# Decoupling the two spins with squares of Cholesky vectors: 6 electrons in 4 orbitals of the cyanomethyl anion with its N–C2 bond stretched to 1.70 Å

The cyanomethyl anion (C₂H₂N⁻, SMILES N#C[CH2-], with its heavy atoms numbered from the left), with its N–C2 bond stretched from 1.18 to 1.70 Å. Its heavy atoms lie in the xy plane. We keep 6 electrons in 4 localized RHF/6-31G orbitals, and freeze the other 16. Filled in the mean field: 1 = σ(N–C2), 2 = p(N), 3 = πz(N–C2). Empty: 4 = πz*(N–C2). The exchange integrals (pq|pq) listed below are rounded up, to keep the repulsion positive.

H = Σ h_pq E_pq + ½ Σ (pq|rs) (E_pq E_rs − δ_qr E_ps), where E_pq = a†_p↑ a_q↑ + a†_p↓ a_q↓. It is defined by these rounded integrals, in units of 5 millihartree, with h_pq = h_qp and (pq|rs) = (qp|rs) = (rs|pq). Any others are zero.
h11 = −549, h22 = −476, h33 = −434, h44 = −424, h12 = −1, h34 = −51
(11|11) = 123, (11|22) = 87, (11|33) = 90, (11|44) = 95, (22|22) = 121, (22|33) = 83, (22|44) = 89, (33|33) = 85, (33|44) = 90, (44|44) = 99
(12|12) = 5, (13|13) = 10, (14|14) = 7, (23|23) = 4, (24|24) = 4, (34|34) = 33
(11|34) = −5, (22|34) = 28, (33|34) = 4, (44|34) = 4
(13|14) = −5, (23|24) = 3

Proved bounds are rounded outwards, and the gaps between them come from the printed numbers. Means, estimates and other approximate numbers below are rounded one at a time, so a list of them can miss its exact total in the last digit, and one that shows as zero may just be small. The bounds and gains that are used to compare choices come from unrounded coefficients, so a proof with rounded ones can differ from them. Choices that are combined are tuned again together, so their gains do not simply add.

The aim is to bound the lowest energy E of 6 electrons from below. Every level has a state with three electrons of each spin. One spin then has 4 states, against 16 for both together. So the plan is to pay for the repulsion between opposite spins with squares, and to solve what is left for each spin exactly.

## A trial state

H is small enough to diagonalize numerically, so we use the ground state and its energy to choose a short trial state, allowing up to seven configurations and 26 determinants in all. For an upper bound, mix these configurations, where |2220⟩ means a†_1↑ a†_1↓ a†_2↑ a†_2↓ a†_3↑ a†_3↓ acting on the vacuum, and so on:
φ1 = |2220⟩
φ2 = |2202⟩
The determinant |2220⟩ has the energy −2·549 − 2·476 − 2·434 + 123 + 121 + 85 + 4·87 + 4·90 + 4·83 − 2·5 − 2·10 − 2·4 = −1587. By the Slater–Condon rules, the lower triangle of ⟨φi|H + 1587|φj⟩ is
φ1: 0
φ2: 33, 84
Take ψ = 20 φ1 − 7 φ2. Then ⟨ψ|H + 1587|ψ⟩ = −5124 and ⟨ψ|ψ⟩ = 449, so E ≤ −1587 − 5124/449 ≤ −1598.41.

## The repulsion between the spins

For one spin, let δn1 be the occupation of orbital 1 less its value in φ1, let T12 = a†_1 a_2 + a†_2 a_1, and so on, and let X_pq be δn_p for p = q and T_pq for p < q. Then
H = −849 + H↑ + H↓ + C, with C = Σ (pq|rs) X_pq↑ X_rs↓.
Here H↑ has all the terms that act only on up electrons, along with the mean field of the down electrons in φ1, and likewise H↓. Eliminate δn4, since the δn add up to zero, and factorize C by Cholesky's method, each time taking the largest remaining diagonal element among the T that excite φ1. With the vectors rounded, and their weights lowered to keep the rest positive,
C = 32.8 L1↑ L1↓ + 6.9 L2↑ L2↓ + 3.9 L3↑ L3↓ + C′
L1 = T34 − 0.27 δn1 + 0.73 δn2
L2 = T14 − 0.71 T13
L3 = T24 + 0.75 T23
Exact elimination shows that the matrix of C′ is positive too, so C′ is a sum of more such terms.

## The plain squares

The square (L↑ + L↓)² shows that L↑ L↓ ≥ −½ L↑² − ½ L↓². Using this for every term cancels the repulsion within each spin too, and leaves each spin the one-electron operator
F = −391 − 21.5 δn1 + 39 δn2 + 16 δn3 + 52.5 δn4 − T12
Its lowest eigenvalue, rounded down and checked in exact arithmetic, gives Onsager's bound, E ≥ −849 − 2·391 = −1631, which is about 32.59 below the upper bound. In φ1, each T_ia from a filled to an empty orbital has ⟨T_ia²⟩ = 1, so these squares have the mean Σ (ia|ia) = 7 + 4 + 33 = 44.

## Squares that nearly vanish

Let A be the anti-Hermitian partner of L, with a†_i a_a − a†_a a_i in place of each such T_ia, and no other terms. Then L + A annihilates φ1. For any w > 0 and any y,
w |L↑ + y A↑ + L↓/4w|² = ½ L↑ L↓ + w |L↑ + y A↑|² + L↓²/16w,
where |B|² = B†B, and the same square with the spins exchanged pays for the other half. The plain square has w = ¼ and y = 0. With y near 1, a larger w lowers φ1 less, but lowers the state that L excites more. Suppose that L has the weight K, and that the state excited by its first T lies Δ above φ1 in F. If nothing else mattered, the best values would be w = √(Δ² + K²)/4K and y = Δ/√(Δ² + K²), and would raise the bound by K + Δ − √(Δ² + K²).

That estimate takes each vector alone, and ignores all other states and terms. The last column is what each really adds to those above it, with every w and y tuned (computed, not proved).

| vector | K | Δ | estimated w | estimated gain | computed gain |
| --- | --- | --- | --- | --- | --- |
| L1 | 32.8 | 36.5 | 0.4 | 20.23 | 20.23 |
| L2 | 6.9 | 74 | 2.7 | 6.58 | 2.74 |
| L3 | 3.9 | 13.5 | 0.9 | 3.35 | 1.44 |

Treat L1, L2 and L3, and keep the plain squares for the rest. Each spin is then left with the matrix F − Σ K (w |L + y A|² + L²/16w − ½ L²). Rounding can spoil the best w and y, so for a proof we tune them three times, with different safety margins, and keep the best rounded set.
Tuning gives (w, y) = (0.32, 0.71) for L1, (w, y) = (1.47, 0.73) for L2 and (w, y) = (0.26, 0.4) for L3. With one spin's occupations written in a row, the diagonal elements of its matrix are then about
1110: −378.8, 1101: −378.7, 1011: −378.7, 0111: −347.8
Its lowest eigenvector has a weight of about 1.00 on the mean field, and its lowest eigenvalue is at least −378.83. So E ≥ −849 − 2·378.83 = −1606.66.

The lower bound is at most 8.25 below the upper bound. Evaluating each nonnegative part in ψ shows where that slack lies.

| part | slack |
| --- | --- |
| the squares for L1 | 0.63 |
| the squares for L2 | 2.99 |
| the squares for L3 | 2.56 |
| the plain squares for the rest of C | 2.04 |
| each spin's matrix, above its lowest eigenvalue | 0.03 |

## Recentring

Each spin can now move away from the mean field without paying for the repulsion between the two spins' displacements. To make it pay, measure each X from a new centre x. Then
C = Σ (pq|rs) [(X↑ − x)_pq (X↓ − x)_rs + x_pq (X↑ + X↓ − x)_rs].
Treat the first term as before, with the same A, and give each spin its own linear term and half of the constant. The best centres are the means of the X in the lowest state, or mixture of states, that results.

In the present eigenvector, the largest means are about 0.12 for T34. A numerical search leads to the centres −0.07 for δn2, −0.14 for δn3, 0.21 for δn4 and 0.03 for T34.
Tuning gives (w, y) = (0.34, 0.7) for L1, (w, y) = (0.89, 1.02) for L2 and (w, y) = (0.4, 0.82) for L3. With one spin's occupations written in a row, the diagonal elements of its matrix are then about
1110: −377.7, 1101: −376.8, 1011: −376.8, 0111: −339.1
Its lowest eigenvector has a weight of about 1.00 on the mean field, and its lowest eigenvalue is at least −377.66. So E ≥ −849 − 2·377.66 = −1604.32.

The lower bound is at most 5.91 below the upper bound. Evaluating each nonnegative part in ψ shows where that slack lies.

| part | slack |
| --- | --- |
| the squares for L1 | 0.46 |
| the squares for L2 | 1.60 |
| the squares for L3 | 1.44 |
| the plain squares for the rest of C | 2.21 |
| each spin's matrix, above its lowest eigenvalue | 0.20 |

## Result

So −1604.32 ≤ E ≤ −1598.41 is proved for this Hamiltonian. The window is 5.91 wide (about 30 millihartree), against the 11.41 by which the upper bound lies below the mean-field determinant. Diagonalizing in floating point gives E ≈ −1598.54, which isn't part of the proof.

# The same method for 6 electrons in 5 orbitals of cyclobutanone with its C2–C5 bond stretched to 1.70 Å

Cyclobutanone (C₄H₆O, SMILES O=C1CCC1, with its heavy atoms numbered from the left), with its C2–C5 bond stretched from 1.51 to 1.70 Å. Bond lengths in Å: O–C2 1.19. We keep 6 electrons in 5 localized RHF/6-31G orbitals, and freeze the other 32. Filled in the mean field: 1 = π(O–C2), 2 = p(O), 3 = σ(C2–C5). Empty: 4 = σ*(C2–C5), 5 = π*(O–C2). The exchange integrals (pq|pq) listed below are rounded up, to keep the repulsion positive.

H = Σ h_pq E_pq + ½ Σ (pq|rs) (E_pq E_rs − δ_qr E_ps), where E_pq = a†_p↑ a_q↑ + a†_p↓ a_q↓. It is defined by these rounded integrals, in millihartree, with h_pq = h_qp and (pq|rs) = (qp|rs) = (rs|pq). Any others are zero.
h11 = −2910, h22 = −2962, h33 = −2510, h44 = −1877, h55 = −2426, h15 = −241, h23 = 157, h24 = −129, h34 = −314
(11|11) = 585, (11|22) = 580, (11|33) = 335, (11|44) = 355, (11|55) = 527, (22|22) = 734, (22|33) = 295, (22|44) = 328, (22|55) = 488, (33|33) = 627, (33|44) = 576, (33|55) = 420, (44|44) = 575, (44|55) = 431, (55|55) = 566
(12|12) = 27, (13|13) = 11, (14|14) = 10, (15|15) = 160, (23|23) = 8, (24|24) = 35, (25|25) = 14, (34|34) = 155, (35|35) = 27, (45|45) = 24
(11|15) = 100, (11|23) = −22, (11|24) = 54, (11|34) = 85, (22|15) = 157, (22|23) = −20, (22|24) = 98, (22|34) = 64, (33|15) = −87, (33|23) = 1, (33|24) = −51, (33|34) = 22, (44|15) = −71, (44|24) = −43, (44|34) = 15, (55|15) = −8, (55|23) = −23, (55|24) = 19, (55|34) = 116
(12|13) = −2, (12|14) = 3, (12|25) = 17, (12|35) = 3, (12|45) = 8, (13|14) = 8, (13|25) = 1, (13|35) = −16, (13|45) = −14, (14|25) = 6, (14|35) = −13, (14|45) = −12, (15|23) = 3, (15|24) = 55, (15|34) = −32, (23|24) = −2, (23|34) = −28, (24|34) = 9, (25|35) = −2, (25|45) = 1, (35|45) = 24

The aim is to bound the lowest energy E of 6 electrons from below. Every level has a state with three electrons of each spin. One spin then has 10 states, against 100 for both together.

## A trial state

H is small enough to diagonalize numerically, so we use the ground state and its energy to choose a short trial state, allowing up to seven configurations and 26 determinants in all. For an upper bound, mix these configurations, where |↑220↓⟩ means a†_1↑ a†_2↑ a†_2↓ a†_3↑ a†_3↓ a†_5↓ acting on the vacuum, and so on:
φ1 = |22200⟩
φ2 = |02202⟩
φ3 = |22020⟩
φ4 = |↑↑2↓↓⟩ − |↑↓2↑↓⟩ − |↓↑2↓↑⟩ + |↓↓2↑↑⟩
φ5 = |↑2↓↑↓⟩ − |↑2↓↓↑⟩ − |↓2↑↑↓⟩ + |↓2↑↓↑⟩
φ6 = |↑220↓⟩ − |↓220↑⟩
φ7 = |02022⟩
The determinant |22200⟩ has the energy −2·2910 − 2·2962 − 2·2510 + 585 + 734 + 627 + 4·580 + 4·335 + 4·295 − 2·27 − 2·11 − 2·8 = −10070. By the Slater–Condon rules, the lower triangle of ⟨φi|H + 10070|φj⟩ is
φ1: 0
φ2: 160, 915
φ3: 155, 0, 1374
φ4: 208, 204, 0, 5678
φ5: 90, 8, 8, 154, 3832
φ6: −4, −220, 0, −136, −94, 1138
φ7: 0, 155, 160, 0, 90, 0, 2257
Take ψ = 100 φ1 − 17 φ2 − 11 φ3 − 3 φ4 − 2 φ5 − 3 φ6 + 2 φ7. Then ⟨ψ|H + 10070|ψ⟩ = −547775 and ⟨ψ|ψ⟩ = 10484, so E ≤ −10070 − 547775/10484 ≤ −10122.2.

## The repulsion between the spins

For one spin, let δn1 be the occupation of orbital 1 less its value in φ1, let T12 = a†_1 a_2 + a†_2 a_1, and so on, and let X_pq be δn_p for p = q and T_pq for p < q. Then
H = −4366 + H↑ + H↓ + C, with C = Σ (pq|rs) X_pq↑ X_rs↓.
Eliminate δn5, since the δn add up to zero, and factorize C by Cholesky's method, each time taking the largest remaining diagonal element among the T that excite φ1. With the vectors rounded, and their weights lowered to keep the rest positive,
C = 159 L1↑ L1↓ + 147 L2↑ L2↓ + 26 L3↑ L3↓ + 14 L4↑ L4↓ + 13 L5↑ L5↓ + 2 L6↑ L6↓ + C′
L1 = T15 + 0.68 δn1 + 1.03 δn2 − 0.49 δn3 − 0.39 δn4 + 0.02 T23 + 0.34 T24 − 0.2 T34
L2 = T34 − 0.06 δn1 − 0.13 δn2 − 0.74 δn3 − 0.76 δn4 − 0.18 T23 + 0.13 T24
L3 = T35 + 0.11 T12 − 0.59 T13 − 0.48 T14 − 0.07 T25 + 0.89 T45
L4 = T24 − 0.04 δn1 + 1.83 δn2 − 2.08 δn3 − 1.87 δn4 + 0.07 T15 + 0.03 T23 + 0.05 T34
L5 = T25 + 1.24 T12 − 0.01 T13 + 0.37 T14 − 0.01 T35 + 0.19 T45
L6 = T14 − 0.71 T12 + 0.31 T13 + 0.14 T25 − 0.21 T35 − 0.81 T45
Exact elimination shows that the matrix of C′ is positive too, so C′ is a sum of more such terms.

## The plain squares

The square (L↑ + L↓)² shows that L↑ L↓ ≥ −½ L↑² − ½ L↓². Using this for every term cancels the repulsion within each spin too, and leaves each spin the one-electron operator
F = −3052.5 − 306.5 δn1 − 153 δn2 − 410 δn3 + 241.5 δn4 + 48.5 δn5 + 58.5 T15 + 82 T23 + 57.5 T24 − 5.5 T34
Its lowest eigenvalue, rounded down and checked in exact arithmetic, gives Onsager's bound, E ≥ −4366 − 2·3070.2 = −10506.4, which is about 384.2 below the upper bound. In φ1, each T_ia from a filled to an empty orbital has ⟨T_ia²⟩ = 1, so these squares have the mean Σ (ia|ia) = 10 + 160 + 35 + 14 + 155 + 27 = 401.

## Squares that nearly vanish

The last column is what each really adds to those above it, with every w and y tuned (computed, not proved).

| vector | K | Δ | estimated w | estimated gain | computed gain |
| --- | --- | --- | --- | --- | --- |
| L1 | 159 | 355 | 0.6 | 125.0 | 142.4 |
| L2 | 147 | 651.5 | 1.1 | 130.6 | 117.6 |
| L3 | 26 | 458.5 | 4.4 | 25.3 | 17.6 |
| L4 | 14 | 394.5 | 7.0 | 13.8 | 23.5 |
| L5 | 13 | 201.5 | 3.9 | 12.6 | 21.2 |
| L6 | 2 | 548 | 68.5 | 2.0 | 1.8 |

Treat L1, L2, L3, L4, L5 and L6, and keep the plain squares for the rest.
Tuning gives (w, y) = (0.44, 0.93) for L1, (w, y) = (0.86, 0.95) for L2, (w, y) = (0.58, 0.91) for L3, (w, y) = (0.51, 1.39) for L4, (w, y) = (0.74, 1.41) for L5 and (w, y) = (1.01, 1.12) for L6. With one spin's occupations written in a row, the lowest diagonal elements of its matrix are then about
11100: −2902, 11010: −2776, 10110: −2748, 10101: −2868, 01101: −2845, 10011: −2814, 01011: −2760, 00111: −2756
Its lowest eigenvector has a weight of about 0.90 on the mean field, and its lowest eigenvalue is at least −2908.3. So E ≥ −4366 − 2·2908.3 = −10182.6.

The lower bound is at most 60.4 below the upper bound.

| part | slack |
| --- | --- |
| the squares for L1 | 15.1 |
| the squares for L2 | 2.6 |
| the squares for L3 | 7.1 |
| the squares for L4 | 6.3 |
| the squares for L5 | 6.0 |
| the squares for L6 | 0.4 |
| the plain squares for the rest of C | 7.1 |
| each spin's matrix, above its lowest eigenvalue | 15.8 |

## Recentring

Each spin can now move away from the mean field without paying for the repulsion between the two spins' displacements. To make it pay, measure each X from a new centre x.

In the present eigenvector, the largest means are about −0.46 for T15, −0.20 for T24 and −0.10 for T34. A numerical search leads to the centres −0.04 for δn1, −0.03 for δn2, −0.01 for δn3, 0.04 for δn4, 0.04 for δn5, 0.03 for T15, −0.04 for T23 and −0.04 for T24.
Tuning gives (w, y) = (0.52, 0.83) for L1, (w, y) = (0.86, 0.96) for L2, (w, y) = (0.89, 0.87) for L3, (w, y) = (0.42, 0.91) for L4, (w, y) = (0.79, 1.14) for L5 and (w, y) = (0.66, 0.91) for L6. With one spin's occupations written in a row, the lowest diagonal elements of its matrix are then about
11100: −2898, 11010: −2788, 11001: −2734, 10101: −2842, 01101: −2854, 10011: −2799, 01011: −2794, 00111: −2706
Its lowest eigenvector has a weight of about 0.99 on the mean field, and its lowest eigenvalue is at least −2899.7. So E ≥ −4366 − 2·2899.7 = −10165.4.

The lower bound is at most 43.2 below the upper bound.

| part | slack |
| --- | --- |
| the squares for L1 | 10.9 |
| the squares for L2 | 2.6 |
| the squares for L3 | 6.0 |
| the squares for L4 | 5.2 |
| the squares for L5 | 3.6 |
| the squares for L6 | 0.5 |
| the plain squares for the rest of C | 7.2 |
| each spin's matrix, above its lowest eigenvalue | 7.2 |

## Result

So −10165.4 ≤ E ≤ −10122.2 is proved for this Hamiltonian. The window is 43.2 millihartree wide, against the 52.2 by which the upper bound lies below the mean-field determinant. Diagonalizing in floating point gives E ≈ −10125.4, which isn't part of the proof.

# The same method for 6 electrons in 5 orbitals of cyclobutanone with its C2–C5 bond stretched to 1.90 Å

Cyclobutanone (C₄H₆O, SMILES O=C1CCC1, with its heavy atoms numbered from the left), with its C2–C5 bond stretched from 1.51 to 1.90 Å. Bond lengths in Å: O–C2 1.18. We keep 6 electrons in 5 localized RHF/6-31G orbitals, and freeze the other 32. Filled in the mean field: 1 = π(O–C2), 2 = p(O), 3 = σ(C2–C5). Empty: 4 = σ*(C2–C5), 5 = π*(O–C2). The exchange integrals (pq|pq) listed below are rounded up, to keep the repulsion positive.

H = Σ h_pq E_pq + ½ Σ (pq|rs) (E_pq E_rs − δ_qr E_ps), where E_pq = a†_p↑ a_q↑ + a†_p↓ a_q↓. It is defined by these rounded integrals, in millihartree, with h_pq = h_qp and (pq|rs) = (qp|rs) = (rs|pq). Any others are zero.
h11 = −2897, h22 = −2943, h33 = −2289, h44 = −1894, h55 = −2385, h15 = −251, h23 = 186, h24 = −167, h34 = −339
(11|11) = 591, (11|22) = 580, (11|33) = 319, (11|44) = 352, (11|55) = 528, (22|22) = 721, (22|33) = 289, (22|44) = 336, (22|55) = 486, (33|33) = 563, (33|44) = 525, (33|55) = 396, (44|44) = 533, (44|55) = 418, (55|55) = 567
(12|12) = 27, (13|13) = 10, (14|14) = 10, (15|15) = 159, (23|23) = 10, (24|24) = 48, (25|25) = 14, (34|34) = 153, (35|35) = 25, (45|45) = 23
(11|15) = 102, (11|23) = −27, (11|24) = 66, (11|34) = 91, (22|15) = 153, (22|23) = −24, (22|24) = 114, (22|34) = 71, (33|15) = −77, (33|23) = −2, (33|24) = −55, (33|34) = 21, (44|15) = −59, (44|23) = −4, (44|24) = −43, (44|34) = 19, (55|15) = −9, (55|23) = −31, (55|24) = 23, (55|34) = 123
(12|13) = −3, (12|14) = 4, (12|25) = 16, (12|35) = 3, (12|45) = 9, (13|14) = 8, (13|25) = 2, (13|35) = −15, (13|45) = −13, (14|25) = 7, (14|35) = −12, (14|45) = −10, (15|23) = 6, (15|24) = 65, (15|34) = −32, (23|24) = −2, (23|34) = −35, (24|34) = 10, (25|35) = −3, (25|45) = 1, (35|45) = 21

The aim is to bound the lowest energy E of 6 electrons from below. Every level has a state with three electrons of each spin. One spin then has 10 states, against 100 for both together.

## A trial state

H is small enough to diagonalize numerically, so we use the ground state and its energy to choose a short trial state, allowing up to seven configurations and 26 determinants in all. For an upper bound, mix these configurations, where |↑220↓⟩ means a†_1↑ a†_2↑ a†_2↓ a†_3↑ a†_3↓ a†_5↓ acting on the vacuum, and so on:
φ1 = |22200⟩
φ2 = |02202⟩
φ3 = |22020⟩
φ4 = |↑↑2↓↓⟩ − |↑↓2↑↓⟩ − |↓↑2↓↑⟩ + |↓↓2↑↑⟩
φ5 = |↑2↓↑↓⟩ − |↑2↓↓↑⟩ − |↓2↑↑↓⟩ + |↓2↑↓↑⟩
φ6 = |↑220↓⟩ − |↓220↑⟩
φ7 = |2↑↓20⟩ − |2↓↑20⟩
The determinant |22200⟩ has the energy −2·2897 − 2·2943 − 2·2289 + 591 + 721 + 563 + 4·580 + 4·319 + 4·289 − 2·27 − 2·10 − 2·10 = −9725. By the Slater–Condon rules, the lower triangle of ⟨φi|H + 9725|φj⟩ is
φ1: 0
φ2: 159, 928
φ3: 153, 0, 1004
φ4: 246, 242, 0, 5284
φ5: 88, 12, 12, 162, 3102
φ6: 4, −218, 0, −166, −90, 1144
φ7: −20, 0, 186, 102, 94, 0, 2008
Take ψ = 100 φ1 − 16 φ2 − 15 φ3 − 4 φ4 − 3 φ5 − 4 φ6 + 3 φ7. Then ⟨ψ|H + 9725|ψ⟩ = −639454 and ⟨ψ|ψ⟩ = 10631, so E ≤ −9725 − 639454/10631 ≤ −9785.1.

## The repulsion between the spins

For one spin, let δn1 be the occupation of orbital 1 less its value in φ1, let T12 = a†_1 a_2 + a†_2 a_1, and so on, and let X_pq be δn_p for p = q and T_pq for p < q. Then
H = −4251 + H↑ + H↓ + C, with C = Σ (pq|rs) X_pq↑ X_rs↓.
Eliminate δn5, since the δn add up to zero, and factorize C by Cholesky's method, each time taking the largest remaining diagonal element among the T that excite φ1. With the vectors rounded, and their weights lowered to keep the rest positive,
C = 157 L1↑ L1↓ + 145 L2↑ L2↓ + 24 L3↑ L3↓ + 17 L4↑ L4↓ + 13 L5↑ L5↓ + 2 L6↑ L6↓ + C′
L1 = T15 + 0.7 δn1 + 1.02 δn2 − 0.43 δn3 − 0.31 δn4 + 0.04 T23 + 0.41 T24 − 0.2 T34
L2 = T34 − 0.07 δn1 − 0.14 δn2 − 0.79 δn3 − 0.78 δn4 − 0.23 T23 + 0.16 T24
L3 = T35 + 0.12 T12 − 0.6 T13 − 0.48 T14 − 0.12 T25 + 0.84 T45
L4 = T24 − 0.02 δn1 + 1.6 δn2 − 1.79 δn3 − 1.56 δn4 + 0.04 T15 + 0.04 T23 − 0.02 T34
L5 = T25 + 1.2 T12 + 0.02 T13 + 0.41 T14 − 0.01 T35 + 0.25 T45
L6 = T14 − 0.44 T12 + 0.43 T13 + 0.13 T25 − 0.19 T35 − 0.72 T45
Exact elimination shows that the matrix of C′ is positive too, so C′ is a sum of more such terms.

## The plain squares

The square (L↑ + L↓)² shows that L↑ L↓ ≥ −½ L↑² − ½ L↓². Using this for every term cancels the repulsion within each spin too, and leaves each spin the one-electron operator
F = −2941.5 − 315.5 δn1 − 173 δn2 − 327.5 δn3 + 148.5 δn4 + 41 δn5 + 63 T15 + 91 T23 + 62.5 T24 − 6.5 T34
Its lowest eigenvalue, rounded down and checked in exact arithmetic, gives Onsager's bound, E ≥ −4251 − 2·2964.3 = −10179.6, which is about 394.5 below the upper bound. In φ1, each T_ia from a filled to an empty orbital has ⟨T_ia²⟩ = 1, so these squares have the mean Σ (ia|ia) = 10 + 159 + 48 + 14 + 153 + 25 = 409.

## Squares that nearly vanish

The last column is what each really adds to those above it, with every w and y tuned (computed, not proved).

| vector | K | Δ | estimated w | estimated gain | computed gain |
| --- | --- | --- | --- | --- | --- |
| L1 | 157 | 356.5 | 0.6 | 124.0 | 145.6 |
| L2 | 145 | 476 | 0.9 | 123.4 | 98.4 |
| L3 | 24 | 368.5 | 3.8 | 23.2 | 15.2 |
| L4 | 17 | 321.5 | 4.7 | 16.6 | 29.7 |
| L5 | 13 | 214 | 4.1 | 12.6 | 20.5 |
| L6 | 2 | 464 | 58.0 | 2.0 | 1.7 |

Treat L1, L2, L3, L4 and L5, and keep the plain squares for the rest.
Tuning gives (w, y) = (0.41, 0.93) for L1, (w, y) = (0.56, 0.87) for L2, (w, y) = (0.5, 0.93) for L3, (w, y) = (0.46, 1.59) for L4 and (w, y) = (0.86, 1.44) for L5. With one spin's occupations written in a row, the lowest diagonal elements of its matrix are then about
11100: −2801, 11010: −2648, 10110: −2696, 11001: −2620, 10101: −2756, 01101: −2716, 10011: −2688, 00111: −2679
Its lowest eigenvector has a weight of about 0.88 on the mean field, and its lowest eigenvalue is at least −2809.8. So E ≥ −4251 − 2·2809.8 = −9870.6.

The lower bound is at most 85.5 below the upper bound.

| part | slack |
| --- | --- |
| the squares for L1 | 21.0 |
| the squares for L2 | 6.2 |
| the squares for L3 | 6.8 |
| the squares for L4 | 11.4 |
| the squares for L5 | 6.4 |
| the plain squares for the rest of C | 11.6 |
| each spin's matrix, above its lowest eigenvalue | 22.0 |
| rounding of the total and of the rows above | 0.1 |

## Recentring

Each spin can now move away from the mean field without paying for the repulsion between the two spins' displacements. To make it pay, measure each X from a new centre x.

In the present eigenvector, the largest means are about −0.43 for T15, −0.27 for T24 and −0.12 for T34. With every vector treated, and the centres tuned to suit, going back to the plain square would lose about 1.3 for L6 (computed, not proved). So treat the same vectors as before. For that choice, a numerical search leads to the centres −0.04 for δn1, −0.05 for δn2, −0.03 for δn3, 0.07 for δn4, 0.05 for δn5, 0.02 for T15, −0.08 for T23, −0.03 for T24 and −0.01 for T34.
Tuning gives (w, y) = (0.5, 0.8) for L1, (w, y) = (0.63, 0.92) for L2, (w, y) = (0.83, 0.9) for L3, (w, y) = (0.4, 0.9) for L4 and (w, y) = (0.89, 1.14) for L5. With one spin's occupations written in a row, the lowest diagonal elements of its matrix are then about
11100: −2793, 11010: −2707, 10110: −2622, 11001: −2683, 10101: −2713, 01101: −2712, 10011: −2698, 01011: −2673
Its lowest eigenvector has a weight of about 0.96 on the mean field, and its lowest eigenvalue is at least −2794.9. So E ≥ −4251 − 2·2794.9 = −9840.8.

The lower bound is at most 55.7 below the upper bound.

| part | slack |
| --- | --- |
| the squares for L1 | 14.9 |
| the squares for L2 | 3.7 |
| the squares for L3 | 5.0 |
| the squares for L4 | 7.1 |
| the squares for L5 | 3.5 |
| the plain squares for the rest of C | 11.7 |
| each spin's matrix, above its lowest eigenvalue | 9.7 |
| rounding of the total and of the rows above | 0.1 |

## Result

So −9840.8 ≤ E ≤ −9785.1 is proved for this Hamiltonian. The window is 55.7 millihartree wide, against the 60.1 by which the upper bound lies below the mean-field determinant. Diagonalizing in floating point gives E ≈ −9790.5, which isn't part of the proof.